Order of two Bloch levels at Γ in a rectangular lattice with plane group p2mg

A particle in the infinite continuum has H = −∇² + V, with

V = 0.4 C₁ − 0.4 C₂
C₁ = cos y
C₂ = sin x sin y

The coordinates are the phases bᵢ·r of the cell's reciprocal basis, so ∇² = ∂x² + 1.5∂y², with energies in units of ħ²b₁²/2m. Reciprocal vectors G = (h, j) have integer entries, and |G|² = h² + 1.5j².

At Bloch vector k = (0, 0), sector A is even under (x, y) → (−x + π, y), and odd under (−x, −y). Sector B is odd under (−x + π, y) and (x + π, −y). Bound their lowest levels, E_A and E_B, and Δ = E_B − E_A.

Bounds are rounded outwards (lower ones down, upper ones up). Percentages, and bounds on Δ for this V, come from the printed numbers.

Term by term V ≥ −(0.4×1 + 0.4×1) = −0.8, and subdividing the cell proves V ≥ v = −0.566.

Sector A has symmetrized waves of kinetic energy 1, 1.5, 2.5, …, of which six are needed.

function | kinetic energy t | mean square
f₁ = sin x | 1 | 1/2
f₂ = sin y | 1.5 | 1/2
f₃ = sin x cos y | 2.5 | 1/4
f₄ = cos 2x sin y | 5.5 | 1/4
f₅ = sin 2y | 6 | 1/2
f₆ = sin x cos 2y | 7 | 1/4

C₁f₁ = f₃
C₂f₁ = (1/2) f₂ − (1/2) f₄
Vf₁ = −0.2 f₂ + 0.4 f₃ + 0.2 f₄
C₁f₂ = (1/2) f₅
C₂f₂ = (1/2) f₁ − (1/2) f₆
Vf₂ = −0.2 f₁ + 0.2 f₅ + 0.2 f₆

So f₁ has energy θ = 1, and squared couplings (after normalization) w₂ = 0.2² = 0.04, w₃ = 0.4²/2 = 0.08 and w₄ = 0.2²/2 = 0.02. Orthogonal to f₁ and f₂, H ≥ t + v ≥ 2.5 − 0.566 = 1.934. So E = 0.857 is a lower bound if the Schur complement of H − E on f₁ and f₂ is nonnegative. Each other function lowers that by at most the product of its couplings over t + v − E, which leaves 1/2 × [[a, b], [b, c]], with
a = 0.143 − 0.08/1.077 − 0.02/4.077 ≥ 0.0638
c = 0.643 − 0.04/4.577 − 0.02/5.577 ≥ 0.6306
b = −0.2
As a > 0 and ac ≥ b², E_A ≥ 0.857. From above, f₁ + u f₂ has energy (1 − 0.4 u + 1.5 u²)/(1 + u²), and u = 0.35 gives E_A ≤ 0.930.

Sector B starts at t = 1, 2.5, 5.5, …, of which five are needed.

function | t | mean square
g₁ = cos x | 1 | 1/2
g₂ = cos x cos y | 2.5 | 1/4
g₃ = sin 2x sin y | 5.5 | 1/4
g₄ = cos x cos 2y | 7 | 1/4
g₅ = sin 2x sin 2y | 10 | 1/4

C₁g₁ = g₂
C₂g₁ = (1/2) g₃
Vg₁ = 0.4 g₂ − 0.2 g₃
C₁g₂ = (1/2) g₁ + (1/2) g₄
C₂g₂ = (1/4) g₅
Vg₂ = 0.2 g₁ + 0.2 g₄ − 0.1 g₅

Here θ = 1, and w₂ = 0.4²/2 = 0.08 and w₃ = 0.2²/2 = 0.02. Keeping g₁ and g₂, with E = 0.9433 below 5.5 − 0.566:
a = 0.0567 − 0.02/3.9907 ≥ 0.05168
c = 0.77835 − 0.02/5.4907 − 0.005/8.4907 ≥ 0.77411
b = 0.2
As a > 0 and ac ≥ b², E_B ≥ 0.9433. From above, g₁ + u g₂ has energy (1 + 0.4 u + 1.25 u²)/(1 + 0.5 u²), and u = −0.26 gives E_B ≤ 0.9485.

So far 0.0133 ≤ Δ ≤ 0.0915, which already puts A lower. Now let P project on a sector's n functions of least kinetic energy, listed above or not. Ritz's upper bound ignores the rest. Schur's lower bound keeps the couplings to them, but lowers V to −0.566 among them. Aronszajn's lowers W = V + 0.566 ≥ 0 to WP(PWP)⁻¹PW, and also bounds the second level, which Temple's inequality needs.

sector | n | Ritz (upper) | Schur | Aronszajn | Temple | (upper − best lower)/splitting | time
A | 1 | 1.00 | 0.73 | 0.78 | −0.11 | 344% | 3 ms
A | 3 | 0.8854 | 0.8794 | 0.8795 | 0.8475 | 9.2% | 3 ms
A | 7 | 0.880139 | 0.880079 | 0.880080 | 0.879364 | 0.092% | 3 ms
A | 16 | 0.88008263 | 0.88008262 | 0.88008262 | 0.88008261 | 1.6×10⁻⁵% | 3 ms
B | 1 | 1.000 | 0.916 | 0.926 | 0.912 | 116% | 3 ms
B | 3 | 0.94419 | 0.94392 | 0.94392 | 0.94314 | 0.42% | 2 ms
B | 7 | 0.94394630 | 0.94394548 | 0.94394548 | 0.94393930 | 0.0013% | 3 ms

Hence 0.06386285 ≤ Δ ≤ 0.06386368, and A is lower. Among all the levels at this k (uncertified), E_A is band 2 and E_B is band 3.

First-order perturbation theory gives Δ = 0, missing the splitting. Second order gives 1 − 0.04/0.5 − 0.08/1.5 − 0.02/4.5 ≈ 0.8622 for A, which is provably too low, by about 28% of |Δ|. For B it gives 1 − 0.08/1.5 − 0.02/4.5 ≈ 0.9422, which is provably too low, by about 2.7% of |Δ|.

By Hellmann–Feynman, ⟨C⟩ is a level's slope in that term's amplitude. Every term has mean 0 in f₁ and g₁. The means in the converged states are uncertified, and the last column is proved.

term | mean in state A | in state B | Δ without the term
C₁ | −0.22 | −0.25 | [0.0700, 0.0701]
C₂ | 0.31 | 0.02 | [−0.000001, 0.000001]